BN¹¹⁺ at a bond length of 0.4: bounding the mean inverse distance from the nucleus of charge 7 from both sides by a moment bootstrap

An electron moves around two fixed nuclei on the z axis: A, of charge 7, at z = −0.2, and B, of charge 5, at z = 0.2. Its distances are a from A and b from B. E is the ground-state energy. In atomic units, without the constant Coulomb energy between A and B,
  H = −∇²/2 + V, with V = −7/a − 5/b.
Take it as known from a trial state that E ≤ −38.186. The trial state's other means are not bounds, however. The task is to bound the mean inverse distance from the nucleus of charge 7 in the exact state, without a basis set.

The configurations are |a − b| ≤ 0.4 ≤ a + b. Let c = (a² + b² − 0.16)/(2ab), the cosine of the angle between the directions to A and B. The lowest state is unique and has no nodes, so it is a function of a and b. With Δ = ∇²,
  |∇a|² = 1, |∇b|² = 1, ∇a·∇b = c, Δa = 2/a, Δb = 2/b.
The quantity to bound is the mean of O = 1/a. In the trial state, which comes from a large variational calculation, this mean is about 6.46 (computed).

Let ψ be the lowest state, ⟨X⟩ the mean of X with weight |ψ|², and g = ∇ ln ψ. For any function f, ⟨f(H − E)⟩ = 0, which after integrating by parts reads
  ⟨f|g|²/2 + f(V − E) − Δf/4⟩ = 0.
For any vector field Y, integrating by parts gives
  ⟨Y·g + div Y/2⟩ = 0,
where div(h∇v) = ∇h·∇v + hΔv. Here Y and ∇f must stay bounded near the charges, have no jumps, and grow at most like a power, so that no boundary term is left. The bootstrap keeps a few of these identities, forgets that they come from a wave function, and allows any probability distribution of the configuration and of g that satisfies them. The bound is the most extreme mean of any allowed distribution. An identity that this distribution already satisfies can't improve it alone. One that it violates may not either, if other distributions tie with it. To prove a bound, add the identities with multipliers, so that f and Y become sums. Completing the square in g gives
  ⟨f(V − E) − Δf/4 + div Y/2 − |Y|²/(2f)⟩ ≤ 0, provided that f ≥ 0.
As f ≥ 0, this stays true with E raised to −38.186. Call the function in these brackets U. Then if O + U ≥ C everywhere, ⟨O⟩ ≥ C, and if O − U ≤ C everywhere, ⟨O⟩ ≤ C. “Proved” means that this was verified rigorously for all configurations by Bernstein subdivision. Proved bounds are rounded outwards. Limits are for ε → 0⁺, and a vanishing probability can still add to a mean that is large there. The distributions are rounded, so they meet even the kept identities only to within about 3% of their terms.

Each round scans a list of 26 simple identities for single additions, taking each f with its matching Y. It also looks for groups, by adding all the identities up to some degree and, if they gain, dropping the least useful in turn. It sets aside additions that gain too little, are numerically doubtful, or would bring more than 6 new identities or 14 in all. Of the rest it keeps the one with the largest estimate of ln(old gap/new gap)/(n + 1), even if another has a better bound. Here n is the number of identities added, and the gap is to the trial state's mean of O. Any other additions shown are picked afterwards, and only if their bounds are worse and don't nearly tie. The tests on the distributions also come afterwards, and play no part in the choice.

First the lower bound. Start with (1), (2) and (3):
  (1) f = 1: ⟨|g|²⟩/2 − 7⟨1/a⟩ − 5⟨1/b⟩ − E = 0.
  (2) Y = ∇a: ⟨∇a·g⟩ + ⟨1/a⟩ = 0.
  (3) Y = ∇b: ⟨∇b·g⟩ + ⟨1/b⟩ = 0.
With f = 0.14 and Y = −0.001∇a + 0.71∇b, ⟨O⟩ ≥ 3.5 is proved.
The allowed distribution with the smallest ⟨O⟩ is about this one (computed), which no wave function has:
  probability 0.497 at a = 0.5, b = 0.3 (on the side of B), with g = 0.0071∇a − 5.07∇b
  probability 0.47 at a = 0.2, b = 0.6 (on the axis, on the side of A), with g = 0.0071∇a − 5.07∇b
  probability 0.033 at a = 0.1, b = 0.3 (between A and B, on the side of A), with g = 0.0071∇a − 5.07∇b
  probability 2.4ε at a = 0.4 + ε, b = ε (at B), with g = 0.0071∇a − 5.07∇b

Round 1. Some of the candidate identities, tested on this distribution with E = −38.186:
  (4) f = b²: ⟨b²|g|²⟩/2 − 3/2 − 7⟨b²/a⟩ − 5⟨b⟩ − E⟨b²⟩ = 0.
    Here the left side is 2.78 − 1.50 − 6.76 − 2.21 + 8.28 ≈ 0.59.
  (5) Y = b²∇a: ⟨b²∇a·g⟩ + ⟨b²/a⟩ + ⟨bc⟩ = 0.
    Here the left side is −0.977 + 0.965 + 0.362 ≈ 0.350.
  (6) Y = b²∇b: ⟨b²∇b·g⟩ + 2⟨b⟩ = 0.
    Here the left side is −1.10 + 0.88 ≈ −0.22.
  (7) Y = b∇a: ⟨b∇a·g⟩ + ⟨b/a⟩ + ⟨c⟩/2 = 0.
    Here the left side is −1.83 + 1.81 + 0.37 ≈ 0.35.
  (8) f = a: ⟨a|g|²⟩/2 − ⟨1/a⟩/2 − 7 − 5⟨a/b⟩ − E⟨a⟩ = 0.
    Here the left side is 4.4 − 1.8 − 7.0 − 9.8 + 13.2 ≈ −1.0.
  (9) Y = a∇b: ⟨a∇b·g⟩ + ⟨a/b⟩ + ⟨c⟩/2 = 0.
    Here the left side is −1.75 + 1.96 + 0.37 ≈ 0.58.
  (10) Y = a∇a: ⟨a∇a·g⟩ + 3/2 = 0.
    Here the left side is −1.21 + 1.50 ≈ 0.29.
  (11) f = a²: ⟨a²|g|²⟩/2 − 3/2 − 5⟨a²/b⟩ − 7⟨a⟩ − E⟨a²⟩ = 0.
    Here the left side is 1.84 − 1.50 − 4.15 − 2.42 + 5.48 ≈ −0.75.
  (12) Y = a²∇a: ⟨a²∇a·g⟩ + 2⟨a⟩ = 0.
    Here the left side is −0.471 + 0.692 ≈ 0.221.
  (13) Y = a²∇b: ⟨a²∇b·g⟩ + ⟨a²/b⟩ + ⟨ac⟩ = 0.
    Here the left side is −0.726 + 0.831 + 0.240 ≈ 0.345.
  (14) f = b: ⟨b|g|²⟩/2 − ⟨1/b⟩/2 − 5 − 7⟨b/a⟩ − E⟨b⟩ = 0.
    Here the left side is 5.7 − 2.5 − 5.0 − 12.7 + 16.8 ≈ 2.3.
  (15) Y = b∇b: ⟨b∇b·g⟩ + 3/2 = 0.
    Here the left side is −2.23 + 1.50 ≈ −0.73.
Adding identities to those kept so far would give (computed):
  (4), (5) and (6): ⟨O⟩ ≥ 3.87
  (8), (9) and (10): ⟨O⟩ ≥ 4.26
  (11), (12) and (13): ⟨O⟩ ≥ 4.01
  (7), (14) and (15): ⟨O⟩ ≥ 3.80
  (7), (8), (9) and (15): ⟨O⟩ ≥ 4.98
Keep (7), (8), (9) and (15). Leaving one of them out would give, for example (computed):
  (7), (8) and (9) alone: ⟨O⟩ ≥ 4.61
  (7), (8) and (15) alone: ⟨O⟩ ≥ 4.76
With f = 0.34 + 0.3a and Y = (0.59 + 3b)∇a + (1.6 + 2a − 2.4b)∇b, ⟨O⟩ ≥ 4.95 is proved.
The allowed distribution with the smallest ⟨O⟩ is about this one (computed), which no wave function has:
  probability 0.696 at a = 0.17, b = 0.377 (on the side of A), with g = −4.4∇a − 2.65∇b
  probability 0.18 at a = 0.509, b = 0.109 (on the axis, on the side of B), with g = −1.86∇a − 4.78∇b
  probability 0.081 at a = 0.156, b = 0.344 (on the side of A), with g = −4.19∇a − 2.81∇b
  probability 0.043 at a = 1.1, b = 1.5 (on the axis, on the side of A), with g = −7.6∇a − 0.3∇b
  probability 0.0021ε at a = 1/ε, b = 1/ε + 0.4 (far away, on the axis, on the side of A), with g = −10∇a + 1.3∇b

Round 2. Some of the candidate identities, tested on this distribution with E = −38.186:
  (16) f = ab: ⟨ab|g|²⟩/2 − ⟨a/b⟩/2 − ⟨b/a⟩/2 − 5⟨a⟩ − 7⟨b⟩ − ⟨c⟩/2 − E⟨ab⟩ = 0.
    Here the left side tends to +∞.
  (17) Y = ab∇a: ⟨ab∇a·g⟩ + 3⟨b⟩/2 + ⟨ac⟩/2 = 0.
    Here the left side tends to −∞.
  (14) as above.
    Here the left side is 6.6 − 1.9 − 5.0 − 12.7 + 14.4 ≈ 1.4.
  (18) Y = ab∇b: ⟨ab∇b·g⟩ + 3⟨a⟩/2 + ⟨bc⟩/2 = 0.
    Here the left side tends to −∞.
Adding identities to those kept so far would give (computed):
  (14): ⟨O⟩ ≥ 5.10
  (16), (17) and (18): ⟨O⟩ ≥ 5.47
Keep (16), (17) and (18). Leaving one of them out would give, for example (computed):
  (16) and (17) alone: ⟨O⟩ ≥ 5.14
  (16) and (18) alone: ⟨O⟩ ≥ 5.00
With f = 0.36 + 1.22a + 0.04ab and Y = (1.6 + 1.9b + 14ab)∇a + (0.96 + 9a − 0.7b − 14ab)∇b, ⟨O⟩ ≥ 5.43 is proved.
The allowed distribution with the smallest ⟨O⟩ is about this one (computed), which no wave function has:
  probability 0.519 at a = 0.143, b = 0.453 (on the side of A), with g = −6.27∇a − 1.9∇b
  probability 0.21 at a = 0.586, b = 0.186 (on the axis, on the side of B), with g = −3.22∇a − 4.24∇b
  probability 0.13 at a = 0.12, b = 0.28 (between A and B, on the side of A), with g = −5.13∇a − 2.71∇b
  probability 0.13 at a = 0.305, b = 0.095 (between A and B, on the side of B), with g = −2.98∇a − 4.41∇b
  probability 0.011 at a = 1.29, b = 1.32 (on the side of A), with g = −14∇a + 6.09∇b

Round 3. Some of the candidate identities, tested on this distribution with E = −38.186:
  (12) as above.
    Here the left side is −0.752 + 0.533 ≈ −0.219.
  (14) as above.
    Here the left side is 8.2 − 2.1 − 5.0 − 14.5 + 12.9 ≈ −0.5.
Adding identities to those kept so far would give (computed):
  (12): ⟨O⟩ ≥ 5.84
  (14): ⟨O⟩ ≥ 5.64
Keep (12). With f = 0.3965 + 1.54a + 0.07ab and Y = (2.84 − 0.5b − 4a² + 22ab)∇a + (0.4 + 13a + 0.1b − 18ab)∇b, ⟨O⟩ ≥ 5.82 is proved.
The allowed distribution with the smallest ⟨O⟩ is left out, because once rounded it would make an addition that gains look useless.

Round 4. Adding identities to those kept so far would give (computed):
  (10): ⟨O⟩ ≥ 5.85
  (13): ⟨O⟩ ≥ 5.98
  (14): ⟨O⟩ ≥ 5.96
Keep (13). With f = 0.7946 + 1.438a + 0.07ab and Y = (4.99 + 0.9b − 8.6a² + 20ab)∇a + (0.81 + 13a − 0.1b + 8a² − 20ab)∇b, ⟨O⟩ ≥ 5.96 is proved.

Now the upper bound. Start with (1), (2) and (3).
With f = 0.12 and Y = 1.84∇a + 0.6∇b, ⟨O⟩ ≤ 20.3 is proved.
The allowed distribution with the largest ⟨O⟩ is about this one (computed), which no wave function has:
  probability 1 at a = 0.2, b = 0.6 (on the axis, on the side of A), with g = −15.3∇a − 5∇b
  probability 19ε at a = 0.4 + ε, b = ε (at B), with g = −15.3∇a − 5∇b
  probability 15ε at a = ε, b = 0.4 + ε (at A), with g = −15.3∇a − 5∇b

Round 1. Some of the candidate identities, tested on this distribution with E = −38.186:
  (8) as above.
    Here the left side is 41.2 − 10.0 − 7.0 − 39.7 + 7.6 ≈ −7.9.
  (10) as above.
    Here the left side is −4.06 + 1.50 ≈ −2.56.
  (9) as above.
    Here the left side is −4.06 + 7.93 + 0.50 ≈ 4.37.
  (14) as above.
    Here the left side is 124 − 10 − 5 − 63 + 23 ≈ 69.
  (7) as above.
    Here the left side is −12.2 + 9.0 + 0.5 ≈ −2.7.
  (11) as above.
    Here the left side is 8.2 − 1.5 − 15.5 − 1.4 + 1.5 ≈ −8.7.
  (12) as above.
    Here the left side is −0.812 + 0.400 ≈ −0.412.
  (13) as above.
    Here the left side is −0.81 + 3.11 + 0.20 ≈ 2.50.
  (15) as above.
    Here the left side is −12.2 + 1.5 ≈ −10.7.
Adding identities to those kept so far would give (computed):
  (8), (9) and (10): ⟨O⟩ ≤ 10.6
  (7), (10) and (14): ⟨O⟩ ≤ 8.3
  (11), (12) and (13): ⟨O⟩ ≤ 9.2
  (7), (14) and (15): ⟨O⟩ ≤ 9.5
Keep (7), (10) and (14). Leaving one of them out would give, for example (computed):
  (10) and (14) alone: ⟨O⟩ ≤ 19.1
  (7) and (14) alone: ⟨O⟩ ≤ 11.7
With f = 0.014 + 1.09b and Y = (0.18 − 0.5a + 10b)∇a + 0.8∇b, ⟨O⟩ ≤ 8.32 is proved.
The allowed distribution with the largest ⟨O⟩ is about this one (computed), which no wave function has:
  probability 0.565 at a = 0.093, b = 0.452 (on the side of A), with g = −9.18∇a − 1.6∇b
  probability 0.19 at a = 0.421, b = 0.055 (on the side of B), with g = −7.03∇a − 10.8∇b
  probability 0.14 at a = 0.1, b = 0.45 (on the side of A), with g = −9.18∇a − 1.6∇b
  probability 0.1 at a = 0.372, b = 0.028 (between A and B, on the side of B), with g = −6.15∇a − 18∇b
  probability 0.005 at a = 0.085, b = 0.436 (on the side of A), with g = −9.19∇a − 1.6∇b
  probability 0.036ε at a = 1/ε, b = 1/ε + 0.4 (far away, on the axis, on the side of A), with g = −8.72∇a

Round 2. Some of the candidate identities, tested on this distribution with E = −38.186:
  (15) as above.
    Here the left side is −2.83 + 1.50 ≈ −1.33.
  (8) as above.
    Here the left side is 16.8 − 4.1 − 7.0 − 14.7 + 8.4 ≈ −0.6.
  (9) as above.
    Here the left side is −2.35 + 2.93 + 0.21 ≈ 0.79.
Adding identities to those kept so far would give (computed):
  (8) and (9): ⟨O⟩ ≤ 7.42
  (8) and (15): ⟨O⟩ ≤ 7.33
Keep (8) and (15). Leaving one of them out would give, for example (computed):
  (15) alone: ⟨O⟩ ≤ 8.04
  (8) alone: ⟨O⟩ ≤ 7.65
With f = 0.44 − 0.9a + 0.9b and Y = (2.9 − 7.4a + 8.3b)∇a + (1.3 − 0.9b)∇b, ⟨O⟩ ≤ 7.37 is proved.

Round 3. Some of the candidate identities:
  (19) f = a²b: ⟨a²b|g|²⟩/2 − ⟨a²/b⟩/2 − 3⟨b⟩/2 − 5⟨a²⟩ − 7⟨ab⟩ − ⟨ac⟩ − E⟨a²b⟩ = 0.
  (20) Y = a²b∇a: ⟨a²b∇a·g⟩ + 2⟨ab⟩ + ⟨a²c⟩/2 = 0.
  (21) Y = a²b∇b: ⟨a²b∇b·g⟩ + 3⟨a²⟩/2 + ⟨abc⟩ = 0.
  (22) f = a³: ⟨a³|g|²⟩/2 − 3⟨a⟩ − 5⟨a³/b⟩ − 7⟨a²⟩ − E⟨a³⟩ = 0.
  (23) Y = a³∇a: ⟨a³∇a·g⟩ + 5⟨a²⟩/2 = 0.
  (24) Y = a³∇b: ⟨a³∇b·g⟩ + ⟨a³/b⟩ + 3⟨a²c⟩/2 = 0.
Adding identities to those kept so far would give (computed):
  (9): ⟨O⟩ ≤ 7.32
  (19), (20) and (21): ⟨O⟩ ≤ 7.10
  (11), (12) and (13): ⟨O⟩ ≤ 6.85
  (4), (5) and (6): ⟨O⟩ ≤ 7.05
  (22), (23) and (24): ⟨O⟩ ≤ 6.90
Keep (11), (12) and (13). Leaving one of them out would give, for example (computed):
  (11) and (13) alone: ⟨O⟩ ≤ 7.06
With f = 0.8446 − 2.8a + 0.48b + 2.4a² and Y = (4.88 − 18.4a + 5b + 17a²)∇a + (1.15 − 0.9b − a²)∇b, ⟨O⟩ ≤ 6.87 is proved.
The allowed distribution with the largest ⟨O⟩ is about this one (computed), which no wave function has:
  probability 0.602 at a = 0.166, b = 0.385 (on the side of A), with g = −6.69∇a − 1.2∇b
  probability 0.19 at a = 0.381, b = 0.533 (on the side of A), with g = −7.86∇a − 1.4∇b
  probability 0.1 at a = 0.305, b = 0.095 (between A and B, on the side of B), with g = −5.1∇a − 3.74∇b
  probability 0.096 at a = 0.04, b = 0.44 (on the axis, on the side of A), with g = −6.72∇a − 0.79∇b
  probability 0.012 at a = 0.57, b = 0.17 (on the axis, on the side of B), with g = −6.96∇a − 6.11∇b

Round 4. Some of the candidate identities, tested on this distribution with E = −38.186:
  (4) as above.
    Here the left side is 4.82 − 1.50 − 8.03 − 1.93 + 6.23 ≈ −0.41.
  (5) as above.
    Here the left side is −1.23 + 1.15 + 0.13 ≈ 0.05.
  (6) as above.
    Here the left side is −0.680 + 0.774 ≈ 0.094.
  (18) as above.
    Here the left side is −0.357 + 0.320 + 0.065 ≈ 0.028.
  (9) as above.
    Here the left side is −0.758 + 0.765 + 0.104 ≈ 0.111.
Adding identities to those kept so far would give (computed):
  (4), (5) and (6): ⟨O⟩ ≤ 6.79
  (18): ⟨O⟩ ≤ 6.81
  (5): ⟨O⟩ ≤ 6.82
  (9): ⟨O⟩ ≤ 6.75
Keep (9). With f = 0.872 − 2.7a + 0.448b + 2a² and Y = (5.45 − 18.4a + 4b + 14a²)∇a + (0.83 + 1.6a − 0.5b − 3a²)∇b, ⟨O⟩ ≤ 6.76 is proved.

Together, 5.96 ≤ ⟨O⟩ ≤ 6.76.